A lower bound worked in full for cyclic CH₆Si₂ with Si–C at 2.5 Å, (4e, 4o)

The model geometry is C2v, with these bond lengths in Å: each Si–C 1.92; Si1–Si2 2.28; C–H1, C–H2 1.08; Si1–H3, Si1–H4, Si2–H5, Si2–H6 1.46. Angles: H1–C–Si1 118°, H3–Si1–C 116°. Dihedrals: Si2–C–Si1–H3 −114°, H1–C–Si1–Si2 about −113°. From there Si1–C and Si2–C are set to 2.5 Å, with the other exactly given coordinates fixed. H is the Coulomb Hamiltonian of 4 electrons in the 4 natural orbitals of a ¹A₁ CASSCF/6-31G solution, with 18 inner orbitals (8 a₁, 2 a₂, 3 b₁, 5 b₂) kept full.

Orbitals (C2v labels; main atomic weights):
1 (a₁): σ(Si–C); Si 3p 49%, C 2p 38%
2 (b₂): σ(Si–C); C 2p 58%, Si 3p 34%
3 (b₂): σ*(Si–C); Si 3p 45%, C 2p 42%
4 (a₁): σ*(Si–C); Si 3p 44%, C 2p 33%

With E_pq = Σ_σ a†_pσ a_qσ, and leaving out the constant energy of the nuclei and inner orbitals, H = Σ h_pq E_pq + ½ Σ (pq|rs)(E_pq E_rs − δ_qr E_ps). The integrals below, rounded to whole millihartrees (mEh), define this finite model, whose lower bounds say nothing about the continuum. Those not related to them by permutation symmetry are zero.
h₁₁ = −1435, h₂₂ = −1282, h₃₃ = −1068, h₄₄ = −1156, h₁₄ = −254, h₂₃ = 205
(11|11) = 387, (22|22) = 357, (33|33) = 366, (44|44) = 398, (11|22) = 344, (11|33) = 341, (11|44) = 383, (22|33) = 353, (22|44) = 344, (33|44) = 353
(12|12) = 51, (13|13) = 28, (14|14) = 115, (23|23) = 110, (24|24) = 30, (34|34) = 52
(11|14) = 91, (11|23) = −55, (12|13) = 11, (12|24) = −8, (12|34) = −47, (13|24) = −28, (13|34) = −15, (14|22) = 78, (14|23) = −91, (14|33) = 75, (14|44) = 103, (22|23) = −82, (23|33) = −85, (23|44) = −66, (24|34) = 12

Enclose its lowest singlet energy E by a trial state and a certificate short enough to check.

Energy bounds are rounded outwards (lower ones down, upper ones up), and floors on eigenvalues and the certificate's constant are rounded down. Gaps come from the printed energies.

The determinant Φ with occupations |2200⟩ has E₀ = 2h₁₁ + 2h₂₂ + (11|11) + (22|22) + 4(11|22) − 2(12|12) = −3416. These orthogonal functions have its spin:
E₃₂E₄₁Φ, with squared norm 4 and coupling to Φ −2(13|24) + 4(14|23) = −308
E₃₂²Φ/2, with coupling to Φ (23|23) = 110, lies −2h₂₂ + 2h₃₃ − (22|22) + (33|33) − 4(11|22) + 4(11|33) + 2(12|12) − 2(13|13) = 471 above it
E₄₁²Φ/2, with coupling to Φ (14|14) = 115
E₃₁²E₄₂²Φ/4, with coupling to Φ 0
E₄₂²Φ/2, with coupling to Φ (24|24) = 30
On Φ and these, H − E₀ has the lower triangle [0; −308, 2950; 110, −270, 471; 115, −270, 0, 611; 0, −308, 115, 110, 1040; 30, 150, 52, 51, 28, 321]. The coefficients 1, 0.08, −0.17, −0.14, 0.06, −0.07 give E ≤ −3416 − 66.7324/1.0826 ≤ −3477.64. Full CI, which is numerically exact, gives E ≤ −3488.720, so the correlation energy E₀ − E is 72.720 mEh.

On 4 electrons, H is a sum over pairs of K = (h + h′)/3 + v, where h and h′ act on the pair's two electrons and v is their repulsion. A singlet has on average 3 singlet and 3 triplet pairs. Each costs at least K's lowest eigenvalue for its spin (the D condition). The normalized pair 11 has 2×(−1435)/3 + 387 = −569.7, and 12 has (−1435 − 1282)/3 + 344 ± 51. Here are K's blocks, as rounded lower triangles, each with a floor on its eigenvalues that was proved by exact elimination.
Singlet 11, 14, 22, 23, 33, 44: [−569.7; 9.0, −365.7; 51.0, −11.3, −497.7; 15.6, −75.0, −19.3, −320.3; 28.0, −21.2, 110.0, −23.6, −346.0; 115.0, 25.9, 30.0, 17.0, 52.0, −372.7] ≥ −634.6
Singlet 12, 13, 24, 34: [−510.7; 24.3, −465.3; −14.7, −138.0, −438.7; −119.0, −24.7, 14.3, −336.3] ≥ −591.7
Triplet 12, 13, 24, 34: [−612.7; 2.3, −521.3; −1.3, 44.0, −498.7; 63.0, −5.3, −9.7, −440.3] ≥ −633.4
Triplet 14, 23: [−595.7; −19.0, −540.3] ≥ −601.6
So E ≥ −3×634.6 − 3×633.4 = −3804.0, a gap of 434% of the correlation energy.

Holes give the Q condition. The full shell has the Fock elements F₁₁ = −1435 + 387 + 2×344 − 51 + 2×341 − 28 + 2×383 − 115 = 894, F₂₂ = −1282 + 357 + 2×344 − 51 + 2×353 − 110 + 2×344 − 30 = 966, F₃₃ = −1068 + 366 + 2×341 − 28 + 2×353 − 110 + 2×353 − 52 = 1202, F₄₄ = −1156 + 398 + 2×383 − 115 + 2×344 − 30 + 2×353 − 52 = 1205, F₁₄ = 269 and F₂₃ = −227, and the energy tr(h + F) = −674. Its 4 holes have −F for h and the same repulsion, and form 3 singlet and 3 triplet pairs.
Singlet 11, 14, 22, 23, 33, 44: [−209.0; 1.9, −201.7; 51.0, −11.3, −287.0; 15.6, −75.0, −9.0, −259.7; 28.0, −21.2, 110.0, −13.2, −435.3; 115.0, 18.9, 30.0, 17.0, 52.0, −405.3] ≥ −513.7
Singlet 12, 13, 24, 34: [−225.0; 31.7, −329.7; −19.7, −138.0, −349.7; −119.0, −29.7, 21.7, −397.3] ≥ −478.4
Triplet 12, 13, 24, 34: [−327.0; 9.7, −385.7; 3.7, 44.0, −409.7; 63.0, −0.3, −2.3, −501.3] ≥ −521.9
Triplet 14, 23: [−431.7; −19.0, −479.7] ≥ −486.4
So E ≥ −674 − 3×513.7 − 3×521.9 = −3780.8, a gap of 402%.

Subtracting squares first does better. Let γ_pq = ⟨E_pq⟩ and Γ_pq,rs = Σ_στ ⟨a†_pσ a†_qτ a_sτ a_rσ⟩ = Γ_qp,sr = Γ_rs,pq in a real state, so that ⟨H⟩ = Σ h_pq γ_pq + ½ Σ (pr|qs) Γ_pq,rs. ‖B‖² is ⟨B†B⟩ summed over any spin components, P†_pq = a†_p↑a†_q↓ + a†_q↑a†_p↓ (one term if p = q), T†_pq creates a normalized triplet pair, and σ_pq = a†_p σ a_q with Pauli's matrices.
s₁ = ‖E₁₄ − 0.93E₂₃ − 0.37E₃₂ + 0.34E₄₁‖² = 0.1156γ₁₁ + 0.1369γ₂₂ + 0.8649γ₃₃ + γ₄₄ + 1.1156Γ₁₄,₄₁ + 1.0018Γ₂₃,₃₂ + 0.68Γ₁₁,₄₄ − 1.3724Γ₁₂,₄₃ − 2.1116Γ₁₃,₄₂ + 0.6882Γ₂₂,₃₃
s₂ = ‖E₁₂ − 0.84E₄₃ − 0.12E₂₄‖² = γ₂₂ + 0.7056γ₃₃ + 0.0144γ₄₄ + Γ₁₂,₂₁ + 0.0144Γ₂₄,₄₂ + 0.7056Γ₃₄,₄₃ − 1.68Γ₁₃,₂₄ − 0.24Γ₁₄,₂₂ + 0.2016Γ₂₃,₄₄
s₃ = ‖P†₁₁ + 0.82P†₂₂ + 0.2P†₄₄ + 0.19P†₃₃‖² = 1.7485 − γ₁₁ − 0.6724γ₂₂ − 0.0361γ₃₃ − 0.04γ₄₄ + 0.5Γ₁₁,₁₁ + 0.3362Γ₂₂,₂₂ + 0.01805Γ₃₃,₃₃ + 0.02Γ₄₄,₄₄ + 0.82Γ₁₁,₂₂ + 0.19Γ₁₁,₃₃ + 0.2Γ₁₁,₄₄ + 0.1558Γ₂₂,₃₃ + 0.164Γ₂₂,₄₄ + 0.038Γ₃₃,₄₄
s₄ = ‖T†₁₄ − 0.67T†₂₃‖² = 4.3467 − 1.5γ₁₁ − 0.67335γ₂₂ − 0.67335γ₃₃ − 1.5γ₄₄ + 0.5Γ₁₄,₁₄ − 0.5Γ₁₄,₄₁ + 0.22445Γ₂₃,₂₃ − 0.22445Γ₂₃,₃₂ − 0.67Γ₁₄,₂₃ + 0.67Γ₁₄,₃₂
s₅ = ‖E₂₄ − 0.82E₁₃ + 0.08E₄₂ − 0.08E₃₁‖² = 0.0064γ₁₁ + 0.0064γ₂₂ + 0.6724γ₃₃ + γ₄₄ + 0.6788Γ₁₃,₃₁ + 1.0064Γ₂₄,₄₂ + 0.1312Γ₁₁,₃₃ − 0.2912Γ₁₂,₃₄ − 1.6528Γ₁₄,₃₂ + 0.16Γ₂₂,₄₄
s₆ = ‖E₁₄ + 0.91E₂₃ + 0.32E₁₁ − 0.31E₂₂‖² = 0.1024γ₁₁ + 0.0961γ₂₂ + 0.8281γ₃₃ + γ₄₄ + 0.64γ₁₄ − 0.5642γ₂₃ + 0.1024Γ₁₁,₁₁ − 0.1984Γ₁₂,₁₂ + Γ₁₄,₄₁ + 0.0961Γ₂₂,₂₂ + 0.8281Γ₂₃,₃₂ + 0.64Γ₁₁,₁₄ + 0.5824Γ₁₂,₁₃ − 0.62Γ₁₂,₄₂ + 1.82Γ₁₃,₄₂ − 0.5642Γ₂₂,₂₃
s₇ = ‖P†₁₃ + 0.91P†₁₂ − 0.74P†₂₄ − 0.21P†₃₄‖² = 4.8396 − 1.8281γ₁₁ − 1.3757γ₂₂ − 1.0441γ₃₃ − 0.5917γ₄₄ + 1.7668γ₁₄ − 2.1308γ₂₃ + 0.8281Γ₁₂,₁₂ + 0.8281Γ₁₂,₂₁ + Γ₁₃,₁₃ + Γ₁₃,₃₁ + 0.5476Γ₂₄,₂₄ + 0.5476Γ₂₄,₄₂ + 0.0441Γ₃₄,₃₄ + 0.0441Γ₃₄,₄₃ + 1.82Γ₁₂,₁₃ − 1.3468Γ₁₂,₂₄ + 1.82Γ₁₂,₃₁ − 0.3822Γ₁₂,₃₄ − 1.3468Γ₁₂,₄₂ − 0.3822Γ₁₂,₄₃ − 1.48Γ₁₃,₂₄ − 0.42Γ₁₃,₃₄ − 1.48Γ₁₃,₄₂ − 0.42Γ₁₃,₄₃ + 0.3108Γ₂₄,₃₄ + 0.3108Γ₂₄,₄₃
s₈ = ‖σ₁₄ − 0.66σ₂₃ − 0.24σ₄₁ + 0.23σ₃₂‖² = 0.1728γ₁₁ + 0.1587γ₂₂ + 1.3068γ₃₃ + 3γ₄₄ − 2.1152Γ₁₄,₁₄ − 1.0576Γ₁₄,₄₁ − 0.977Γ₂₃,₂₃ − 0.4885Γ₂₃,₃₂ + 1.44Γ₁₁,₄₄ − 1.5536Γ₁₂,₃₄ − 0.7768Γ₁₂,₄₃ + 2.8608Γ₁₃,₂₄ + 1.4304Γ₁₃,₄₂ + 0.9108Γ₂₂,₃₃
s₉ = ‖P†₁₄ − 0.89P†₂₃ − 0.41P†₁₁‖² = 3.7523 − 1.1681γ₁₁ − 0.7921γ₂₂ − 0.7921γ₃₃ − γ₄₄ + 0.82γ₁₄ + 0.08405Γ₁₁,₁₁ + Γ₁₄,₁₄ + Γ₁₄,₄₁ + 0.7921Γ₂₃,₂₃ + 0.7921Γ₂₃,₃₂ − 0.82Γ₁₁,₁₄ + 0.7298Γ₁₁,₂₃ − 1.78Γ₁₄,₂₃ − 1.78Γ₁₄,₃₂
s₁₀ = ‖P†₁₂ − 0.65P†₁₃ + 0.42P†₂₄ − 0.27P†₃₄‖² = 3.3436 − 1.4225γ₁₁ − 1.1764γ₂₂ − 0.4954γ₃₃ − 0.2493γ₄₄ − 1.191γ₁₄ + 1.5268γ₂₃ + Γ₁₂,₁₂ + Γ₁₂,₂₁ + 0.4225Γ₁₃,₁₃ + 0.4225Γ₁₃,₃₁ + 0.1764Γ₂₄,₂₄ + 0.1764Γ₂₄,₄₂ + 0.0729Γ₃₄,₃₄ + 0.0729Γ₃₄,₄₃ − 1.3Γ₁₂,₁₃ + 0.84Γ₁₂,₂₄ − 1.3Γ₁₂,₃₁ − 0.54Γ₁₂,₃₄ + 0.84Γ₁₂,₄₂ − 0.54Γ₁₂,₄₃ − 0.546Γ₁₃,₂₄ + 0.351Γ₁₃,₃₄ − 0.546Γ₁₃,₄₂ + 0.351Γ₁₃,₄₃ − 0.2268Γ₂₄,₃₄ − 0.2268Γ₂₄,₄₃

In ⟨H⟩ − 105.8s₁ − 51.3s₂ − 59s₃ − 62.9s₄ − 43s₅ − 25s₆ − 12s₇ − 11s₈ − 27.3s₉ − 6s₁₀, these coefficients change:
constant: −1.7485×59 − 4.3467×62.9 − 4.8396×12 − 3.7523×27.3 − 3.3436×6 ≥ −557.15
γ₁₁: −1435 − 0.1156×105.8 + 59 + 1.5×62.9 − 0.0064×43 − 0.1024×25 + 1.8281×12 − 0.1728×11 + 1.1681×27.3 + 1.4225×6 ≈ −1236.26
γ₂₂: −1282 − 0.1369×105.8 − 51.3 + 0.6724×59 + 0.67335×62.9 − 0.0064×43 − 0.0961×25 + 1.3757×12 − 0.1587×11 + 0.7921×27.3 + 1.1764×6 ≈ −1224.99
γ₃₃: −1068 − 0.8649×105.8 − 0.7056×51.3 + 0.0361×59 + 0.67335×62.9 − 0.6724×43 − 0.8281×25 + 1.0441×12 − 1.3068×11 + 0.7921×27.3 + 0.4954×6 ≈ −1178.08
γ₄₄: −1156 − 105.8 − 0.0144×51.3 + 0.04×59 + 1.5×62.9 − 43 − 25 + 0.5917×12 − 3×11 + 27.3 + 0.2493×6 ≈ −1230.93
γ₁₄: −508 − 0.64×25 − 1.7668×12 − 0.82×27.3 + 1.191×6 ≈ −560.44
γ₂₃: 410 + 0.5642×25 + 2.1308×12 − 1.5268×6 ≈ 440.51
Γ₁₁,₁₁: 193.5 − 0.5×59 − 0.1024×25 − 0.08405×27.3 ≈ 159.15
Γ₁₂,₁₂: 344 + 0.1984×25 − 0.8281×12 − 6 ≈ 333.02
Γ₁₂,₂₁: 51 − 51.3 − 0.8281×12 − 6 ≈ −16.24
Γ₁₃,₁₃: 341 − 12 − 0.4225×6 ≈ 326.47
Γ₁₃,₃₁: 28 − 0.6788×43 − 12 − 0.4225×6 ≈ −15.72
Γ₁₄,₁₄: 383 − 0.5×62.9 + 2.1152×11 − 27.3 ≈ 347.52
Γ₁₄,₄₁: 115 − 1.1156×105.8 + 0.5×62.9 − 25 + 1.0576×11 − 27.3 ≈ −12.25
Γ₂₂,₂₂: 178.5 − 0.3362×59 − 0.0961×25 ≈ 156.26
Γ₂₃,₂₃: 353 − 0.22445×62.9 + 0.977×11 − 0.7921×27.3 ≈ 328
Γ₂₃,₃₂: 110 − 1.0018×105.8 + 0.22445×62.9 − 0.8281×25 + 0.4885×11 − 0.7921×27.3 ≈ −18.83
Γ₂₄,₂₄: 344 − 0.5476×12 − 0.1764×6 ≈ 336.37
Γ₂₄,₄₂: 30 − 0.0144×51.3 − 1.0064×43 − 0.5476×12 − 0.1764×6 ≈ −21.64
Γ₃₃,₃₃: 183 − 0.01805×59 ≈ 181.94
Γ₃₄,₃₄: 353 − 0.0441×12 − 0.0729×6 ≈ 352.03
Γ₃₄,₄₃: 52 − 0.7056×51.3 − 0.0441×12 − 0.0729×6 ≈ 14.84
Γ₄₄,₄₄: 199 − 0.02×59 = 197.82
Γ₁₁,₁₄: 182 − 0.64×25 + 0.82×27.3 ≈ 188.39
Γ₁₁,₂₂: 51 − 0.82×59 = 2.62
Γ₁₁,₂₃: 22 − 0.7298×27.3 ≈ 2.08
Γ₁₁,₃₃: 28 − 0.19×59 − 0.1312×43 ≈ 11.15
Γ₁₁,₄₄: 115 − 0.68×105.8 − 0.2×59 − 1.44×11 ≈ 15.42
Γ₁₂,₁₃: −110 − 0.5824×25 − 1.82×12 + 1.3×6 = −138.6
Γ₁₂,₂₄: −16 + 1.3468×12 − 0.84×6 ≈ −4.88
Γ₁₂,₃₁: 22 − 1.82×12 + 1.3×6 = 7.96
Γ₁₂,₃₄: −56 + 0.2912×43 + 0.3822×12 + 1.5536×11 + 0.54×6 ≈ −18.56
Γ₁₂,₄₂: 156 + 0.62×25 + 1.3468×12 − 0.84×6 ≈ 182.62
Γ₁₂,₄₃: −182 + 1.3724×105.8 + 0.3822×12 + 0.7768×11 + 0.54×6 ≈ −20.43
Γ₁₃,₂₄: −94 + 1.68×51.3 + 1.48×12 − 2.8608×11 + 0.546×6 ≈ −18.25
Γ₁₃,₃₄: −30 + 0.42×12 − 0.351×6 ≈ −27.07
Γ₁₃,₄₂: −182 + 2.1116×105.8 − 1.82×25 + 1.48×12 − 1.4304×11 + 0.546×6 ≈ 1.21
Γ₁₃,₄₃: 150 + 0.42×12 − 0.351×6 ≈ 152.93
Γ₁₄,₂₂: −16 + 0.24×51.3 ≈ −3.69
Γ₁₄,₂₃: −94 + 0.67×62.9 + 1.78×27.3 ≈ −3.26
Γ₁₄,₃₂: −56 − 0.67×62.9 + 1.6528×43 + 1.78×27.3 ≈ 21.52
Γ₂₂,₂₃: −164 + 0.5642×25 ≈ −149.9
Γ₂₂,₃₃: 110 − 0.6882×105.8 − 0.1558×59 − 0.9108×11 ≈ 17.98
Γ₂₂,₄₄: 30 − 0.164×59 − 0.16×43 ≈ 13.44
Γ₂₃,₄₄: 24 − 0.2016×51.3 ≈ 13.66
Γ₂₄,₃₄: −132 − 0.3108×12 + 0.2268×6 ≈ −134.37
Γ₂₄,₄₃: 24 − 0.3108×12 + 0.2268×6 ≈ 21.63
Γ₃₃,₄₄: 52 − 0.038×59 ≈ 49.76
Sharing each, unrounded, among its equal moments gives new integrals, and a new K.
Singlet 11, 14, 22, 23, 33, 44: [−505.88; 1.11, −487.13; 2.62, −2.61, −504.14; 1.47, 9.13, −2.16, −491.85; 11.15, −21.21, 17.98, −16.38, −421.52; 15.42, 13.57, 13.44, 9.66, 49.76, −424.98] ≥ −508.87
Singlet 12, 13, 24, 34: [−503.63; 8.10, −494.04; −4.54, −8.52, −503.91; −19.50, −30.47, 17.05, −436.14] ≥ −508.87
Triplet 12, 13, 24, 34: [−471.16; 0.14, −462.59; −0.34, −9.73, −460.63; 0.93, 3.41, −4.58, −465.81] ≥ −471.47
Triplet 14, 23: [−462.63; −12.39, −454.19] ≥ −471.51
So E ≥ −557.15 − 3×508.87 − 3×471.51 = −3498.29, a gap of 13%, and with the short trial state −3498.29 ≤ E ≤ −3477.64.

What each square buys, with the weights optimized afresh each time:
square | E ≥ with those up to it | E ≥ with all but it
s₁ | −3708 | −3682.6
s₂ | −3611.4 | −3526.7
s₃ | −3570.2 | −3583.1
s₄ | −3542.0 | −3527.2
s₅ | −3530.8 | −3510.2
s₆ | −3527.1 | −3525.8
s₇ | −3515.4 | −3511.3
s₈ | −3507.2 | −3506.6
s₉ | −3503.0 | −3506.4
s₁₀ | −3496.8 | −3503.0

A semidefinite program over all squares of aa, a†a† and a†a (DQG) certifies −3492.00 (a gap of 4.5%, in 0.04 s). Adding T1 and T2′, the sums of two squares of cubic operators whose three-electron terms cancel, gives −3489.114 (a gap of 0.54%, in 0.1 s).